Matching powers in a factorization for a sextic potential on the half-line

(a) A particle on the half-line x > 0, with ψ(0) = 0, has H = −d²/dx² + V with V = 4x⁶ + 6x⁵ − 39x⁴/4 − 9x³ − x² − 21x/4 (ħ²/2m = 1). E₀ is its lowest energy. Choose the factorization so as to cancel as much of V as possible. Does it give E₀ exactly?
(b) As in (a), with V = 9x⁶ + 9x⁵ − 63x⁴/4 − 9x³ − 6x² − 21x/4.

Bounds are rounded outwards (lower ones down, upper ones up). Gaps and percentages come from the rounded numbers as printed.

(a) Writing ψ = xf(x) makes f a radial function in 3 dimensions, with ∇²f = f″ + 2f′/x and weight x².

For real W(x), integrating ‖f′ + Wf‖² by parts gives H = A†A + U, with A = d/dx + W and U = V + div W − W², where div W = W′ + 2W/x (it is enough to treat f that vanish near x = 0). As A†A ≥ 0, E₀ ≥ inf U, and a number lies under U if the difference can be written with no negative term. Take W = ax³ + bx² + kx, and cancel the coefficients in U of
  x⁶: 4 − a² = 0, take a = 2
  x⁵: 6 − 2ab = 6 − 4b = 0, so b = 3/2
  x⁴: −2ak − b² − 39/4 = −4k − 12 = 0, so k = −3

With W = 2x³ + 3x²/2 − 3x,
  div W = 10x² + 6x − 9 and W² = 4x⁶ + 6x⁵ − 39x⁴/4 − 9x³ + 9x²
  U = 3x/4 − 9
  U + 9 = 3x/4 ≥ 0
so E₀ ≥ −9, though not with equality, as U isn't constant.

It pays to cancel less. For W = 2x³ + 13x²/10 − 11x/4,
  div W = 10x² + 26x/5 − 33/4 and W² = 4x⁶ + 26x⁵/5 − 931x⁴/100 − 143x³/20 + 121x²/16
  U = 4x⁵/5 − 11x⁴/25 − 37x³/20 + 23x²/16 − x/20 − 33/4
  U + 101/12 = x(x − 9/8)²(4x²/5 + 34x/25 + 79/400) + (257/1600)(x − 1)² + 109x/5120 + 29/4800 ≥ 0
so E₀ ≥ −101/12 > −8.42.

Upper bound. The mean energy of any trial state is at least E₀. The state f = e^(−a²x²/2) has ⟨xⁿ⁺²⟩/⟨xⁿ⟩ = (n + 3)/(2a²) and ⟨x⟩ = 2/(√π·a), and kinetic energy 3a²/2. So ⟨H⟩ = 3a²/2 + 105/(2a⁶) + 72/(√π·a⁵) − 585/(16a⁴) − 36/(√π·a³) − 3/(2a²) − 21/(2√π·a), which has a minimum near a = 1.46, and a = 3/2 gives E₀ ≤ 27/8 + 1120/243 + 256/(27√π) − 65/9 − 32/(3√π) − 2/3 − 7/√π < −4.52.

So −8.42 ≤ E₀ ≤ −4.52, a gap of 46% of the zero-point energy (8.55). Numerically (uncertified) E₀ ≈ −8.242. On the same scale the lower bounds −9.00 and −8.42 miss it by 8.9% and 2.1%, and the upper by 44%.

(b) Take W = ax³ + bx² + kx, and cancel the coefficients in U of
  x⁶: 9 − a² = 0, take a = 3
  x⁵: 9 − 2ab = 9 − 6b = 0, so b = 3/2
  x⁴: −2ak − b² − 63/4 = −6k − 18 = 0, so k = −3

With W = 3x³ + 3x²/2 − 3x,
  div W = 15x² + 6x − 9 and W² = 9x⁶ + 9x⁵ − 63x⁴/4 − 9x³ + 9x²
  U = 3x/4 − 9
  U + 9 = 3x/4 ≥ 0
so E₀ ≥ −9, though not with equality, as U isn't constant.

It pays to cancel less. For W = 3x³ + 53x²/40 − 14x/5,
  div W = 15x² + 53x/10 − 42/5 and W² = 9x⁶ + 159x⁵/20 − 24071x⁴/1600 − 371x³/50 + 196x²/25
  U = 21x⁵/20 − 1129x⁴/1600 − 79x³/50 + 29x²/25 + x/20 − 42/5
  U + 211/25 = (x − 1)²(21x³/20 + 69x²/50 + 13x/100 + 1/25) + 23x⁴/1600 ≥ 0
so E₀ ≥ −211/25 = −8.44.

Upper bound. The state f = e^(−a²x²/2) has ⟨xⁿ⁺²⟩/⟨xⁿ⟩ = (n + 3)/(2a²) and ⟨x⟩ = 2/(√π·a), and kinetic energy 3a²/2. So ⟨H⟩ = 3a²/2 + 945/(8a⁶) + 108/(√π·a⁵) − 945/(16a⁴) − 36/(√π·a³) − 9/a² − 21/(2√π·a), which has a minimum near a = 1.62, and a = 3/2 gives E₀ ≤ 27/8 + 280/27 + 128/(9√π) − 35/3 − 32/(3√π) − 4 − 7/√π < −3.86.

So −8.44 ≤ E₀ ≤ −3.86, a gap of 47% of the zero-point energy (9.83). Numerically (uncertified) E₀ ≈ −8.328. On the same scale the lower bounds −9.00 and −8.44 miss it by 6.8% and 1.1%, and the upper by 45%.